Raising a lower bound a few operators at a time: 8 electrons in 5 orbitals of formyl fluoride with its C–F bond stretched to 2.20 Å, with one electron removed

Formyl fluoride (CHFO, SMILES O=CF), with its C–F bond stretched from 1.34 to 2.20 Å. It lies in the xy plane. Bond lengths in Å: O–C 1.17. We keep 8 electrons in 5 localized RHF/6-31G orbitals, and freeze the other 16. Filled in the mean field: 1 = σ(C–F), 2 = π(O–C), 3 = p(F), 4 = pz(F). Empty: 5 = σ*(O–C–F).

Let a_p and b_p remove an up and a down electron from orbital p, and E_pq = a_p†a_q + b_p†b_q. Then H = Σ h_pq E_pq + ½ Σ (pq|rs) (E_pq E_rs − δ_qr E_ps) is defined by these rounded integrals, with h_pq = h_qp and (pq|rs) = (qp|rs) = (rs|pq). Any others are set to zero. That can drop small repulsion integrals, apart from their mean field, which we add to h. With that and the rounding, this H is only a model of the active space. Energies are in millihartree.
h11 = −4249, h22 = −2616, h33 = −4640, h44 = −4639, h55 = −2843, h12 = −91, h13 = 8, h15 = 806, h23 = −4, h25 = 205, h35 = 5
(11|11) = 662, (11|22) = 249, (11|33) = 669, (11|44) = 669, (11|55) = 427, (22|22) = 673, (22|33) = 196, (22|44) = 196, (22|55) = 445, (33|33) = 886, (33|44) = 798, (33|55) = 368, (44|44) = 886, (44|55) = 368, (55|55) = 521
(12|12) = 16, (13|13) = 36, (14|14) = 36, (15|15) = 139, (25|25) = 112, (34|34) = 44, (35|35) = 10, (45|45) = 10
(11|12) = 19, (11|15) = −150, (11|25) = −71, (22|12) = 7, (22|13) = −4, (22|15) = 84, (22|25) = 132, (33|12) = 38, (33|15) = −209, (33|25) = −59, (33|35) = −2, (44|12) = 38, (44|15) = −209, (44|25) = −59, (44|35) = −2, (55|12) = −23, (55|15) = 46, (55|25) = −40
(12|15) = −36, (12|25) = 26, (13|23) = 4, (13|35) = −18, (14|24) = 4, (14|45) = −18, (23|35) = −2, (24|45) = −2

Here we take one electron away, and keep the same orbitals and geometry.

E₀ is the lowest energy of this finite-basis H for N↑ = 4 up and N↓ = 3 down electrons. Write u_p = a_p†a_p and d_p = b_p†b_p for the occupations. ⟨H⟩ is linear in the moments, the expectation values of normal-ordered products, which make up the reduced density matrices (RDMs). As H is real, we can take the state to be real, so that a product and its adjoint have the same moment. Minimizing ⟨H⟩ over all values of the moments that meet a chosen set of necessary conditions is a semidefinite program, and gives a lower bound (the variational 2-RDM method, or bootstrap).

The N-representability conditions that we impose are:
- Sum rules: ⟨(N↑ − 4)X⟩ = ⟨(N↓ − 3)X⟩ = 0, where X is 1, a_p†a_q or b_p†b_q.
- Box bounds: a product of occupations has a moment between 0 and 1, and any other moment is within ±0.5.
- ⟨A†A⟩ ≥ 0 for each single operator A that is a product of one or two creators or annihilators.
- The square O†O has ⟨O†O⟩ ≥ 0 for every real combination O of the operators in a chosen basis, so that their moment matrix ⟨A†B⟩ is positive semidefinite. It has a block for each way of changing N↑ and N↓: a†a (with b†b and 1), a†b, b†a, aa, ba, bb, a†a†, a†b†, b†b†, a, b, a† and b†. Complete blocks give the P (pair), Q (hole pair) and G (particle–hole) conditions.

This H is small enough to diagonalize, so we do that first. To make a trial state, we take the main kets of the exact lowest state, and optimize and round their amplitudes. This trial state, which we don't normalize, gives an upper bound. In its kets, pq creates the singlet pair a_p†b_q† + a_q†b_p†, pp creates a_p†b_p†, and a lone p creates a_p†.
ψ = 200|11 22 33 4⟩ − 51|15 22 33 4⟩ − 35|11 25 33 4⟩ − 34|11 33 55 4⟩ − 12|12 33 55 4⟩ + 10|22 33 55 4⟩ + 3|14 22 33 5⟩
Its energy is U ≈ −17966.793, and its correlation energy, counted from the determinant of its most occupied natural orbitals, is 30. The orbitals hold 1.88, 1.90, 2.00, 1.00 and 0.22 electrons. By the gap we mean U minus the lower bound, and by a gain or loss a rise or fall of the lower bound. We also solve with complete blocks beforehand, and use that bound and E₀ to judge our progress and decide when to stop.

We start with these operators in the basis:
Complete blocks: ba, a†a†, a†b†, b†b†
The bound is then −17976.16.

At each step we look for single operators or small groups that would rule out the current minimizer, and shortlist them, mainly by cheap estimates that use ψ. We try each candidate by solving again, and keep the one that raises the bound most per operator. Those that we show or work through are picked afterwards: the winner, and a sample that favours large gains and violations. Choices are made before rounding, and ties or very near ties are broken arbitrarily. Gains, losses and computed bounds follow from the rounded gaps, so a very small gain or loss shows as zero. Moments, matrix entries, weights and other diagnostics are each rounded from unrounded values, so they can disagree in the last digits, or show as zero when small. Numbers are computed in floating point unless they are called proved. Proved bounds are rounded outwards, and the windows between them come from the printed numbers, as do percentages. By the minimizer we mean the optimal moments, taken near their analytic centre if they aren't unique.

The dual solution is a certificate: it writes ⟨H⟩ as the bound plus nonnegative terms, such as weighted squares. A term's slack is its value in ψ, so the slacks add up to the gap and show where the bound, or ψ, falls short. In a tight certificate, an operator's square can therefore have a large weight only if the operator nearly annihilates ψ. A certificate's split into squares isn't unique, so squares that we quote in different places can come from different splits.

Step 1. The gap is 9.37. We try 24 candidates, and show 5.
Terms with most slack, taking at most one from each block: the square of b2†b4† − 0.33 b1†b4† − 0.13 b3†b4† − 0.07 b4†b5† with weight 57 has 2.9; the square of a1†b1† + 0.7 a2†b2† − 0.28 a5†b2† + 0.27 a5†b5† + … with weight 161 has 2.8.
Gains from some candidates: a2†a1, b2†b1 and b2†b5 → 0.31; a3†a5 and b3†b5 → 0.01; a1†b3, a2†b5 and a5†b2 → 0.06; a1†b5, a5†b1 and a5†b5 → 0.56; a3†b3 and a5†b5 → 0.01.
A larger group can help where its members can't. So when progress is slow, we may also add many of a block's operators at once, and repeatedly drop those that the certificate needs least. Of the groups along the way that are small enough for one step (never over 14) and keep over 15% of the gain that the pruning starts with, we take the one that gains most per operator. Blocks that are hardly violated or lack fewer than four operators are left out. A dash means that the operators added gain too little to be worth pruning, or that pruning left no such group.
block | lowest eigenvalue if complete | missing operators | gain from all | group left by pruning | its gain | per operator
a†a | −0.13 | 51 | 8.64 | 1, a1†a5, b1†b5, d2, b5†b1, d5 | 5.58 | 0.93
a†b | −0.055 | 25 | 6.80 | a1†b1, a1†b2, a1†b5, a5†b1, a5†b2, a5†b5 | 5.02 | 0.84
We keep the constant, a1†a5, b1†b5, d2, b5†b1 and d5.

If a square averages to −v at the minimizer, forcing it up to zero should raise the bound by about kv²/2, where k is its stiffness. A new operator often gains more than that, since it allows other squares too. One extra solve gives the stiffness of every square: 1/k = gᵀ(∇²Φ)⁻¹g, where g is the gradient of that average with respect to the independent moments, and Φ = −μ Σ log det is the interior-point solver's barrier, summed over the blocks and scalar inequalities, at the central path's point with μ = gap/200.

Step 2. The gap is 3.79. We try 29 candidates, and show 7.
Slack in each block or other part of the certificate, leaving out any that rounds to zero: a†a 0.95, ba 1.08, a†b† 0.60, b†b† 1.16.
Terms with most slack: the square of b1†b4† + 0.95 b2†b4† + 0.37 b4†b5† + … with weight 45 has 1.1; the square of d2 + 0.69 a1†a5 + 0.67 b1†b5 + 0.67 d5 + … with weight 164 has 1.0.
The minimizer has ⟨d5⟩ = 0.095 (0.108 in ψ). For A = b2†b5, B = a5†a2 and C = d2,
⟨A†A⟩ = ⟨d5⟩ − ⟨d2d5⟩ = 0.0381
⟨A†B⟩ = ⟨a2†b2†b5a5⟩ = −0.142, ⟨B†B⟩ = ⟨u2⟩ − ⟨u2u5⟩ = 0.88
⟨A†C⟩ = ⟨b2†b5⟩ = −0.118, ⟨B†C⟩ = ⟨d2a2†a5⟩ = −0.15, ⟨C†C⟩ = ⟨d2⟩ = 0.92
So O = A + 0.2B + 0.16C has ⟨O†O⟩ = −0.0073, against 0.0042 in ψ.
Adding a5†a2 and b2†b5 would give the enlarged matrix the lowest eigenvalue −0.012, whose eigenvector's square has stiffness 14000, which suggests a gain of 1.0. They gain 1.18, and separately they gain 0.17 and 0.01.
Other candidates:
add | lowest eigenvector of the enlarged matrix | eigenvalue −v | eigenvector's square in ψ | k | kv²/2 | gain
u1 | 0.6 a1†a5 + 0.5 d2 + 0.2 u1 − 0.4 + … | −0.0021 | 0.0017 | 220000 | 0.49 | 0.58
u2 | 0.6 a1†a5 + 0.4 d2 + 0.4 d5 + 0.2 u2 + … | −0.0012 | 0.0026 | 180000 | 0.13 | 0.29
a3†a5 | 0.7 a3†a5 + 0.4 d2 + 0.3 b1†b5 − 0.3 + … | −0.0011 | 0.0010 | 4700 | <0.01 | 0.00
a5†a1 | 0.6 a1†a5 + 0.6 d2 + 0.4 b1†b5 + 0.06 a5†a1 + … | −0.0022 | 0.0019 | 530000 | 1.3 | 0.78
a5†a2, d1, b2†b5 | 0.8 b2†b5 − 0.3 d1 + 0.3 d2 − 0.2 d5 + … | −0.022 | 0.0057 | 2800 | 0.68 | 1.39
a1†b1, a5†b2, a5†b5 | 0.7 a5†b5 + 0.7 a1†b1 + 0.1 a5†b2 | −0.010 | 0.0003 | 8000 | 0.40 | 0.32
We keep a5†a1, which moves an electron from σ(C–F) to σ*(O–C–F). The new certificate has a5†a1 in the square of d2 + 0.7 a1†a5 + 0.68 b1†b5 + 0.66 d5 + 0.07 a5†a1 + …, with weight 162, and its cross terms with a5†a1 supply 15 of the coefficient 92 of ⟨d5a1†a5⟩ in ⟨H⟩.

Step 3. The gap is 3.01. We try 31 candidates, and show 10.
The minimizer has ⟨d5⟩ = 0.098 (0.108 in ψ). For A = b2†b5, B = a5†a2, C = d2 and D = a2†a5,
⟨A†A⟩ = ⟨d5⟩ − ⟨d2d5⟩ = 0.0387
⟨A†B⟩ = ⟨a2†b2†b5a5⟩ = −0.142, ⟨B†B⟩ = ⟨u2⟩ − ⟨u2u5⟩ = 0.88
⟨A†C⟩ = ⟨b2†b5⟩ = −0.119, ⟨B†C⟩ = ⟨d2a2†a5⟩ = −0.155, ⟨C†C⟩ = ⟨d2⟩ = 0.93
⟨A†D⟩ = ⟨a2†b5†b2a5⟩ = 0.023, ⟨B†D⟩ = 0, ⟨C†D⟩ = ⟨d2a2†a5⟩ = −0.16, ⟨D†D⟩ = ⟨u5⟩ − ⟨u2u5⟩ = 0.05
So O = A + 0.2B + 0.2C + 0.05D has ⟨O†O⟩ = −0.0065, against 0.0045 in ψ.
Adding a2†a5, a5†a2 and b2†b5 would give eigenvalue −0.014 and stiffness 9200, so we expect 0.90. They gain 1.23, and separately they gain 0.61, 0.21 and 0.07.
Other candidates:
add | eigenvector | −v | in ψ | k | kv²/2 | gain
a2†a5 | 0.6 d2 + 0.5 b1†b5 + 0.4 a2†a5 − 0.4 + … | −0.0035 | 0.0032 | 52000 | 0.32 | 0.61
a5†a2, d1, b2†b5 | 0.8 b2†b5 − 0.3 d1 − 0.2 a1†a5 + 0.2 d2 + … | −0.023 | 0.0053 | 2200 | 0.58 | 1.41
a5†a2, b2†b1, b2†b5 | 0.9 b2†b5 − 0.3 b2†b1 − 0.3 a1†a5 + 0.1 d2 + … | −0.017 | 0.0091 | 12000 | 1.7 | 1.12
a5†a2, b2†b5 | 0.9 b2†b5 − 0.3 a1†a5 + 0.2 b1†b5 + 0.2 d2 + … | −0.013 | 0.0017 | 12000 | 1.0 | 1.12
u5 | 0.9 a1†a5 + 0.3 d5 − 0.3 u5 + 0.2 d2 + … | −0.0032 | 0.0010 | 43000 | 0.22 | 0.20
b2†b5 | 0.9 a1†a5 − 0.4 b2†b5 − 0.2 b1†b5 + 0.1 + … | −0.0031 | 0.0037 | 13000 | 0.06 | 0.07
d4 | 0.5 d2 + 0.5 a1†a5 + 0.4 b1†b5 − 0.08 d4 + … | −0.00062 | 0.0015 | 86000 | 0.02 | 0.09
b5†b2 | 0.6 d2 + 0.5 a1†a5 + 0.4 b1†b5 − 0.03 b5†b2 + … | −0.00054 | 0.0012 | 750000 | 0.11 | 0.17
a1†b1, a5†b2, a5†b5 | 0.7 a5†b5 + 0.7 a1†b1 + 0.1 a5†b2 | −0.010 | 0.0001 | 7600 | 0.38 | 0.29
We keep a2†a5, which moves an electron from σ*(O–C–F) to π(O–C).

Step 4. The gap is 2.399. We try 28 candidates, and show 10.
Terms with most slack: the square of b5a5 + 0.45 b5a1 + 0.23 b1a5 + 0.21 b2a2 + … with weight 293 has 0.7; the square of b1†b4† + 0.55 b2†b4† + 0.33 b4†b5† + 0.03 b3†b4† with weight 81 has 0.6.
(a) The minimizer has ⟨d5⟩ = 0.101 (0.108 in ψ). For A = b2†b5, B = a5†a2 and C = d2,
⟨A†A⟩ = ⟨d5⟩ − ⟨d2d5⟩ = 0.0423
⟨A†B⟩ = ⟨a2†b2†b5a5⟩ = −0.141, ⟨B†B⟩ = ⟨u2⟩ − ⟨u2u5⟩ = 0.88
⟨A†C⟩ = ⟨b2†b5⟩ = −0.123, ⟨B†C⟩ = ⟨d2a2†a5⟩ = −0.155, ⟨C†C⟩ = ⟨d2⟩ = 0.94
So O = A + 0.2B + 0.16C has ⟨O†O⟩ = −0.0041, against 0.0042 in ψ.
Adding a5†a2 and b2†b5 would give eigenvalue −0.0072 and stiffness 17000, so we expect 0.44. They gain 0.622, and separately they gain 0.150 and 0.029.
(b) The minimizer has ⟨d5⟩ = 0.101 (0.108 in ψ). For A = b2†b5, B = a5†a2, C = d2 and D = d1,
⟨A†A⟩ = ⟨d5⟩ − ⟨d2d5⟩ = 0.0423
⟨A†B⟩ = ⟨a2†b2†b5a5⟩ = −0.1412, ⟨B†B⟩ = ⟨u2⟩ − ⟨u2u5⟩ = 0.883
⟨A†C⟩ = ⟨b2†b5⟩ = −0.1234, ⟨B†C⟩ = ⟨d2a2†a5⟩ = −0.155, ⟨C†C⟩ = ⟨d2⟩ = 0.940
⟨A†D⟩ = ⟨d1b2†b5⟩ = −0.113, ⟨B†D⟩ = ⟨d1a2†a5⟩ = −0.12, ⟨C†D⟩ = ⟨d1d2⟩ = 0.87, ⟨D†D⟩ = ⟨d1⟩ = 0.91
So O = A + 0.2B + 0.2C − 0.04D has ⟨O†O⟩ = −0.0045, against 0.0045 in ψ.
Adding a5†a2, d1 and b2†b5 would give eigenvalue −0.011 and stiffness 3000, so we expect 0.18. They gain 0.865, and separately they gain 0.150, 0.121 and 0.029.
Gains from other candidates: a1†a2 → 0.165; u2 → 0.163; a5†a2, b2†b5 and b3†b5 → 0.641; b1†b2 → 0.128; b3†b2 → 0.009; b3†b5 → 0.014; d4 → 0.040; a1†b2 and a2†b2 → 0.072.
We keep a5†a2 and b2†b5.

Step 5. The gap is 1.777. We try 31 candidates, and show 9.
Slack by part: single operators 0.01, a†a 0.55, ba 0.61, a†b† 0.43, b†b† 0.18.
The minimizer has ⟨a1†b1†b5a5⟩ = 0.012 (0.040 in ψ; coefficient 278 in ⟨H⟩, counting every term with this moment) and ⟨d5⟩ = 0.104 (0.108 in ψ). For A = a1†b5, B = a5†b5 and C = a5†b1,
⟨A†A⟩ = ⟨d5⟩ − ⟨u1d5⟩ = 0.0052
⟨A†B⟩ = −⟨d5a1†a5⟩ = 0.0156, ⟨B†B⟩ = ⟨d5⟩ − ⟨u5d5⟩ = 0.073
⟨A†C⟩ = −⟨a1†b1†b5a5⟩ = −0.012, ⟨B†C⟩ = ⟨b1†b5⟩ − ⟨u5b1†b5⟩ = −0.207, ⟨C†C⟩ = ⟨d1⟩ − ⟨u5d1⟩ = 0.83
So O = A − 0.5B − 0.1C has ⟨O†O⟩ = −0.0022, against 0.0013 in ψ.
Adding a1†b5, a5†b1 and a5†b5 would give eigenvalue −0.0019 and stiffness 36000, so we expect 0.065. They gain 0.204.
Other candidates:
add | eigenvector | −v | in ψ | k | kv²/2 | gain
u5 | 0.5 a1†a5 − 0.5 u5 + 0.4 d5 − 0.3 a2†a5 + … | −0.0042 | 0.00084 | 23000 | 0.20 | 0.357
d1 | 0.6 a1†a5 + 0.5 d2 + 0.2 d1 − 0.4 + … | −0.0013 | 0.00084 | 85000 | 0.072 | 0.243
b1†b2 | 0.6 a1†a5 + 0.4 d2 − 0.3 a2†a5 − 0.3 b1†b2 + … | −0.0022 | 0.00069 | 35000 | 0.085 | 0.257
b1†b3 | 0.9 b2†b5 − 0.2 a1†a5 + 0.2 a5†a2 − 0.1 b1†b3 + … | −0.00071 | 0.0024 | 8200 | 0.002 | 0.009
b2†b3 | 0.9 b2†b5 − 0.3 b2†b3 + 0.2 a5†a2 − 0.1 d5 + … | −0.0036 | 0.0062 | 6900 | 0.045 | 0.074
b3†b1 | 0.6 a2†a5 − 0.5 b2†b5 − 0.5 b3†b1 − 0.3 d5 + … | −0.0047 | 0.0066 | 56 | 0.001 | 0.005
d3 | 0.8 b2†b5 + 0.4 d3 − 0.3 a2†a5 − 0.2 + … | −0.0049 | 0.0048 | 81 | 0.001 | 0.013
a5†b1, a5†b2, a5†b5 | a5†b5 + 0.2 a5†b1 + 0.2 a5†b2 | −0.0040 | 0.00002 | 25000 | 0.20 | 0.333
We keep u5, which counts the up electrons in σ*(O–C–F). To see why u5 and a5†a1 go together, note that u5|15 22 33 4⟩ = a5†a1|11 22 33 4⟩. These kets have amplitudes −51 and 200 in ψ, so they cancel in u5 + 0.26 a5†a1. Its square averages to 0.052 in ψ, against 0.11 for u5 alone. The new certificate has u5 in the square of a1†a5 − 0.93 u5 + 0.74 d5 + 0.43 b2†b5 − 0.2 a5†a1 + …, with weight 49, and its cross terms with u5 supply −40 of the coefficient −80 of ⟨u5b2†b5⟩ in ⟨H⟩.

Step 6. The gap is 1.420. We try 30 candidates, and show 9.
Terms with most slack: the square of b2†b5 − 0.51 d2 − 0.41 b1†b5 + 0.46 + … with weight 88 has 0.29; the square of a1†b1† − 0.52 a1†b5† + 0.2 a5†b5† − 0.19 a5†b1† + … with weight 352 has 0.25; the square of b5a5 + 0.33 b5a1 + 0.22 b2a2 + 0.22 b1a5 + … with weight 238 has 0.24.
The minimizer has ⟨b3†b5⟩ = 0.009 (0.000 in ψ; coefficient 10 in ⟨H⟩) and ⟨d5⟩ = 0.104 (0.108 in ψ). For A = b2†b5, B = b2†b3, C = a5†a2 and D = d2,
⟨A†A⟩ = ⟨d5⟩ − ⟨d2d5⟩ = 0.04798
⟨A†B⟩ = ⟨b3†b5⟩ − ⟨d2b3†b5⟩ = 0.0107, ⟨B†B⟩ = ⟨d3⟩ − ⟨d2d3⟩ = 0.036
⟨A†C⟩ = ⟨a2†b2†b5a5⟩ = −0.1377, ⟨B†C⟩ = ⟨a2†b2†b3a5⟩ = 0.0015, ⟨C†C⟩ = ⟨u2⟩ − ⟨u2u5⟩ = 0.883
⟨A†D⟩ = ⟨b2†b5⟩ = −0.1262, ⟨B†D⟩ = ⟨b2†b3⟩ = 0.0003, ⟨C†D⟩ = ⟨d2a2†a5⟩ = −0.153, ⟨D†D⟩ = ⟨d2⟩ = 0.945
So O = A − 0.3B + 0.2C + 0.16D has ⟨O†O⟩ = −0.0012, against 0.0088 in ψ.
Adding b2†b3 would give eigenvalue −0.0033 and stiffness 8300, so we expect 0.045. It gains 0.081.
Other candidates:
add | eigenvector | −v | in ψ | k | kv²/2 | gain
a2†a1 | 0.5 u5 + 0.5 a2†a5 + 0.4 d2 + 0.2 a2†a1 + … | −0.00086 | 0.00046 | 300000 | 0.11 | 0.141
u3 | 0.5 b2†b5 − 0.4 u3 + 0.4 d2 + 0.3 a1†a5 + … | −0.00010 | 0.00049 | 48000 | <0.001 | 0.003
a3†a5 | 0.5 a3†a5 − 0.5 a1†a5 + 0.4 b2†b5 − 0.4 d5 + … | −0.00011 | 0.00070 | 16000 | <0.001 | 0.001
d1 | 0.6 d2 + 0.3 a2†a5 + 0.2 d1 − 0.6 + … | −0.00056 | 0.00053 | 60000 | 0.009 | 0.105
b1†b3, b2†b1, b2†b3 | 0.8 b2†b5 − 0.5 b2†b3 + 0.2 b1†b3 − 0.2 b2†b1 + … | −0.0059 | 0.013 | 3300 | 0.057 | 0.129
b3†b2 | 0.6 b3†b2 + 0.6 a1†a5 + 0.3 d5 − 0.3 u5 + … | −0.0031 | 0.00044 | 32 | <0.001 | 0.010
d4 | 0.5 a1†a5 − 0.5 d4 + 0.4 d5 + 0.4 b1†b5 + … | −0.0018 | 0.0073 | 62 | <0.001 | 0.042
a1†b5, a4†b4 | 0.8 a4†b4 − 0.6 a1†b5 | −0.0059 | 0.0015 | 1100 | 0.019 | 0.022
We keep a2†a1, which moves an electron from σ(C–F) to π(O–C).

Step 7. The gap is 1.279. We try 28 candidates, and show 7.
Slack by part: a†a 0.43, ba 0.22, a†b† 0.44, b†b† 0.19.
add | eigenvector | −v | in ψ | k | kv²/2 | gain
a1†a2 | 0.8 b2†b5 + 0.4 a1†a2 − 0.3 b1†b5 + 0.2 + … | −0.00074 | 0.0012 | 76000 | 0.021 | 0.066
u3 | 0.6 b2†b5 − 0.4 u3 + 0.4 d2 + 0.3 d5 + … | −0.00026 | 0.00059 | 35000 | 0.001 | 0.006
d1 | 0.5 d2 + 0.4 a2†a5 + 0.2 d1 − 0.6 + … | −0.00061 | 0.00022 | 44000 | 0.008 | 0.089
b2†b3 | 0.9 b2†b5 − 0.3 b2†b3 + 0.2 a5†a2 − 0.1 u5 + … | −0.0032 | 0.0059 | 8200 | 0.042 | 0.076
b3†b1 | 0.5 d5 + 0.5 a1†a5 − 0.4 a2†a5 + 0.2 b3†b1 + … | −0.00071 | 0.00077 | 730 | <0.001 | 0.025
d4 | 0.5 d4 − 0.5 a1†a5 − 0.4 d5 + 0.4 a2†a5 + … | −0.0017 | 0.0082 | 49 | <0.001 | 0.036
a1†b5, a4†b4 | 0.7 a4†b4 − 0.7 a1†b5 | −0.0069 | 0.0017 | 990 | 0.024 | 0.021
We keep d1, which counts the down electrons in σ(C–F).

Step 8. The gap is 1.190. We try 28 candidates, and show 7.
(a) The minimizer has ⟨d5⟩ = 0.104 (0.108 in ψ). For A = b2†b5, B = a1†a2, C = d2 and D = d5,
⟨A†A⟩ = ⟨d5⟩ − ⟨d2d5⟩ = 0.04759
⟨A†B⟩ = ⟨a1†b5†b2a2⟩ = −0.037145, ⟨B†B⟩ = ⟨u2⟩ − ⟨u1u2⟩ = 0.06339
⟨A†C⟩ = ⟨b2†b5⟩ = −0.12590, ⟨B†C⟩ = ⟨d2a1†a2⟩ = −0.03962, ⟨C†C⟩ = ⟨d2⟩ = 0.9475
⟨A†D⟩ = 0, ⟨B†D⟩ = ⟨d5a1†a2⟩ = 0.00672, ⟨C†D⟩ = ⟨d2d5⟩ = 0.0563, ⟨D†D⟩ = ⟨d5⟩ = 0.1039
So O = A + 0.7B + 0.17C − 0.14D has ⟨O†O⟩ = −0.00017, against 0.0020 in ψ.
Adding a1†a2 would give eigenvalue −0.0010 and stiffness 150000, so we expect 0.075. It gains 0.107.
(b) The minimizer has ⟨u4d4⟩ = 0.04 (0.00 in ψ) and ⟨a1†b4†b5a4⟩ = −0.008 (−0.001 in ψ; coefficient −36 in ⟨H⟩). For A = a4†b4 and B = a1†b5,
⟨A†A⟩ = ⟨d4⟩ − ⟨u4d4⟩ = 0.001
⟨A†B⟩ = −⟨a1†b4†b5a4⟩ = 0.0079, ⟨B†B⟩ = ⟨d5⟩ − ⟨u1d5⟩ = 0.003
So O = A − 0.9B has ⟨O†O⟩ = −0.011, against 0.0031 in ψ.
Adding a1†b5 and a4†b4 would give eigenvalue −0.0059 and stiffness 1400, so we expect 0.024. They gain 0.024.
Gains from other candidates: a3†a2 → 0.001; b3†b2 → 0.005; b3†b5 → 0.013; d4 → 0.011; a4†b4, a5†b1 and a5†b5 → 0.024.
We keep a1†a2, which moves an electron from π(O–C) to σ(C–F).

Step 9. The gap is 1.083. We try 27 candidates, and show 9.
add | eigenvector | −v | in ψ | k | kv²/2 | gain
u2 | 0.4 d5 + 0.4 b2†b5 + 0.3 u2 − 0.4 + … | −0.00046 | 0.00038 | 520000 | 0.055 | 0.103
a3†a5 | 0.6 a3†a5 + 0.4 b2†b5 + 0.3 d5 + 0.3 a1†a5 + … | −0.000050 | 0.00027 | 17000 | <0.001 | 0.000
a4†a5, b4†b1, b4†b5 | 0.8 a4†a5 + 0.6 b4†b5 + 0.1 b4†b1 | −0.026 | 0.020 | 81 | 0.027 | 0.036
b1†b2 | 0.5 d2 + 0.4 a1†a5 − 0.3 b1†b2 − 0.5 + … | −0.00050 | 0.00026 | 110000 | 0.014 | 0.088
b2†b3 | 0.9 b2†b5 − 0.3 b2†b3 + 0.2 a1†a2 − 0.1 u5 + … | −0.0025 | 0.0054 | 9700 | 0.030 | 0.063
d4 | 0.7 b2†b5 + 0.5 d4 + 0.3 a2†a5 − 0.3 d5 + … | −0.0048 | 0.0075 | 35 | <0.001 | 0.022
a1†b5, a4†b4 | 0.8 a4†b4 − 0.7 a1†b5 | −0.0066 | 0.0016 | 1400 | 0.030 | 0.033
a4†b4, a5†b1, a5†b5 | 0.8 a4†b4 − 0.6 a5†b5 − 0.1 a5†b1 | −0.024 | 0.0089 | 86 | 0.025 | 0.035
a5†b1, a5†b2, a5†b5 | a5†b5 + 0.2 a5†b1 + 0.2 a5†b2 | −0.0014 | 0.00002 | 72000 | 0.071 | 0.088
We keep u2, which counts the up electrons in π(O–C). The new certificate has u2 in the square of d5 + 0.93 d2 + 0.37 u2 − 1.07 + …, with weight 122.

Step 10. The gap is 0.980. We try 22 candidates, and show 6.
Terms with most slack: the square of a1†b1† − 0.53 a1†b5† − 0.3 a5†b1† + 0.22 a3†b3† + … with weight 295 has 0.19; the square of b5a5 + 0.27 b5a1 + 0.24 b5a2 + 0.23 b2a2 + … with weight 240 has 0.18; the square of d2 + 0.7 a1†a5 + 0.68 d5 − 1.03 + … with weight 89 has 0.16.
add | eigenvector | −v | in ψ | k | kv²/2 | gain
a4†a5, b4†b5 | a4†a5 + 0.3 b4†b5 | −0.0058 | 0.0067 | 630 | 0.011 | 0.025
b1†b2 | 0.5 a1†a2 + 0.4 b1†b2 + 0.4 b2†b5 − 0.3 d2 + … | −0.0013 | 0.00036 | 8600 | 0.007 | 0.050
b2†b3 | 0.9 b2†b5 + 0.3 a1†a2 − 0.3 b2†b3 − 0.1 b1†b5 + … | −0.0019 | 0.0048 | 13000 | 0.023 | 0.054
d3 | 0.6 b2†b5 − 0.4 d3 + 0.4 a2†a5 + 0.4 d2 + … | −0.0039 | 0.0051 | 40 | <0.001 | 0.006
d4 | 0.6 b2†b5 + 0.5 d4 + 0.4 a2†a5 − 0.3 d5 + … | −0.0045 | 0.0079 | 28 | <0.001 | 0.006
a1†b5, a4†b4 | 0.8 a4†b4 − 0.6 a1†b5 | −0.0041 | 0.0014 | 2600 | 0.022 | 0.027
We keep b2†b3, which moves an electron from p(F) to π(O–C).

In tables, O combines the new operators, and perhaps some already in the basis, so that its square has a negative average at the minimizer.

Steps 11 to 17, showing only what we keep:
step | gap | add | O | ⟨O†O⟩ | in ψ | gain
11 | 0.926 | b1†b2 | (no short one found with round coefficients and a sizeable violation) | – | – | 0.055
12 | 0.871 | b3†b5 | (no short one found with round coefficients and a sizeable violation) | – | – | 0.033
13 | 0.838 | b5†b2 | b1†b2 − 0.26 b5†b2 − 0.2 a2†a1 − 0.2 b3†b5 + 0.04 a5†a1 | −0.00074 | 0.00076 | 0.026
14 | 0.812 | u4 | (no short one found with round coefficients and a sizeable violation) | – | – | 0.029
15 | 0.783 | a1†b1, a1†b2, a2†b1, a5†b2 | a1†b2 − 0.27 a5†b2 + 0.2 a2†b1 − 0.1 a1†b1 | −0.0010 | 0.00041 | 0.116
16 | 0.667 | a1†b5 | a1†b5 + 0.2 a1†b2 + 0.13 a1†b1 | −0.00044 | 0.00021 | 0.030
17 | 0.637 | a5†b1 | a1†b1 + 0.9 a1†b5 − 0.24 a5†b1 + 0.05 a5†b2 | −0.0017 | 0.00022 | 0.148

With 26 operators added, the bound is −17967.282 and the gap is 0.489. We stop here, because little is left to gain in this way.

To judge what completing one block would gain, we can add up kv²/2 over the negative eigenvectors that it would have at the last minimizer:
block | lowest eigenvalue | Σ kv²/2 | gain
a†a | −0.0068 | 0.003 | 0.070
a†b | −0.0070 | 0.017 | 0.218
b†a | 0.0002 | 0 | 0.000
aa | 0.0019 | 0 | 0.000
bb | 0 | 0 | 0.000
Completing every block, which gives all of P, Q and G, would leave a gap of 0.216. Adding the T1 and T2 conditions as well, ⟨O†O + OO†⟩ ≥ 0 for every cubic O, would leave 0.039.

To see which of the first 16 choices still matter, we take each out of the final basis in turn:
operators | gain when added | loss if removed now
1, a1†a5, b1†b5, d2, b5†b1, d5 | 5.58 | 6.52
a5†a1 | 0.78 | 0.100
a2†a5 | 0.61 | 0.050
a5†a2, b2†b5 | 0.622 | 0.357
u5 | 0.357 | 0.043
a2†a1 | 0.141 | 0.039
d1 | 0.089 | 0.089
a1†a2 | 0.107 | 0.109
u2 | 0.103 | 0.129
b2†b3 | 0.054 | 0.064
b1†b2 | 0.055 | 0.031
b3†b5 | 0.033 | 0.026
b5†b2 | 0.026 | 0.138
u4 | 0.029 | 0.005
a1†b1, a1†b2, a2†b1, a5†b2 | 0.116 | 0.294
a1†b5 | 0.030 | 0.172

A cheaper search takes the candidate with the highest score per operator at each step, without trying the others. Let −v be the lowest eigenvalue that the candidate's block would have at the minimizer, and s the average in ψ of that eigenvector's square. From the same start, each score picks up to 13 operators, and stops sooner if it finds no candidate that fits. These are its picks, and the gap after each:
By the violation v: a1†a5, b1†b5, d2 and b3†b2 → 8.89; d4 → 8.08; d3 and b5†b1 → 5.86; d5 → 3.57; a5†a2, d1 and b2†b5 → 2.315; u5 → 1.607; a2†a5 → 1.517.
By the relative violation v/(v + s): a3†a5 and b3†b5 → 9.36; a3†a1 → 9.36; a3†a2 → 9.36; b3†b1 → 9.35; b3†b2 → 9.35; d4 → 9.35; b1†b3 → 9.35; a1†a5 → 8.96; u1 → 8.87; b1†b5 → 8.76; d2 → 7.72; d3 → 6.69.
By their product v²/(v + s): a1†a5, b1†b5, d2 and b3†b2 → 8.89; d4 → 8.08; b1†b2 and b5†b2 → 6.44; a2†a5 → 6.26; d3, b5†b1 and d5 → 3.41; u2 and a5†a2 → 2.844.
By the estimate kv²/2, capped at gap × v/(v + s): a1†a5, b1†b5, d2 and b3†b2 → 8.89; the constant → 7.62; b5†b1 → 6.52; a5†a1 → 5.94; d5 → 2.973; a5†a2 and b2†b5 → 1.882; b1†b2 → 1.496; b2†b3 → 1.428; d1 → 1.195.
The search above, which also added many operators at once and pruned them, left 1.190 after 13 operators.

The sum-of-squares certificate for the conditions that we chose, rounded to rational numbers and verified in exact arithmetic, proves E₀ ≥ −17967.282. These are some of its main squares:
weight | operator | slack
443 | a2†b2† + 0.31 a2†b5† + 0.19 a5†b2† + 0.16 a1†b1† + … | 0.0003
368 | a1†b2 − 0.27 a5†b2 + 0.16 a2†b1 + 0.09 a1†b5 + … | 0.060
314 | b5a5 + 0.28 b5a1 + 0.25 b1a5 + 0.2 b2a2 + … | 0.054
266 | d5 + 0.72 d2 + 0.63 a1†a5 − 1 + … | 0.118
149 | b1†b4† + 0.27 b4†b5† + 0.1 b2†b4† | 0.036
121 | d2 + 0.71 a2†a5 + 0.38 b1†b5 + 0.36 u5 + … | 0.041
Note that a1†b2|15 22 33 4⟩ = −a5†b2|11 22 33 4⟩ and a1†b2|14 22 33 5⟩ = a5†b2|11 22 33 4⟩. In ψ, |15 22 33 4⟩, |14 22 33 5⟩ and |11 22 33 4⟩ have amplitudes −51, 3 and 200, so they cancel in a1†b2 − 0.27 a5†b2. Its square averages to 0.00029 in ψ, against 0.061 for a1†b2 alone.
Note that b5a5|11 33 55 4⟩ = b2a2|11 22 33 4⟩. These kets have amplitudes −34 and 200 in ψ, so they cancel in b5a5 + 0.17 b2a2. Its square averages to 0.011 in ψ, against 0.031 for b5a5 alone.
Note that d2|11 22 33 4⟩ = |11 22 33 4⟩. So this ket of ψ is annihilated by d2 − 1. Its square averages to 0.051 in ψ, against 0.95 for d2 alone.

With the trial state, we have proved −17967.282 ≤ E₀ ≤ −17966.792, a window of 0.490, or 1.6% of ψ's correlation energy. Our earlier diagonalization gave E₀ ≈ −17966.831, so the lower bound is off by 0.451 and the upper by 0.039.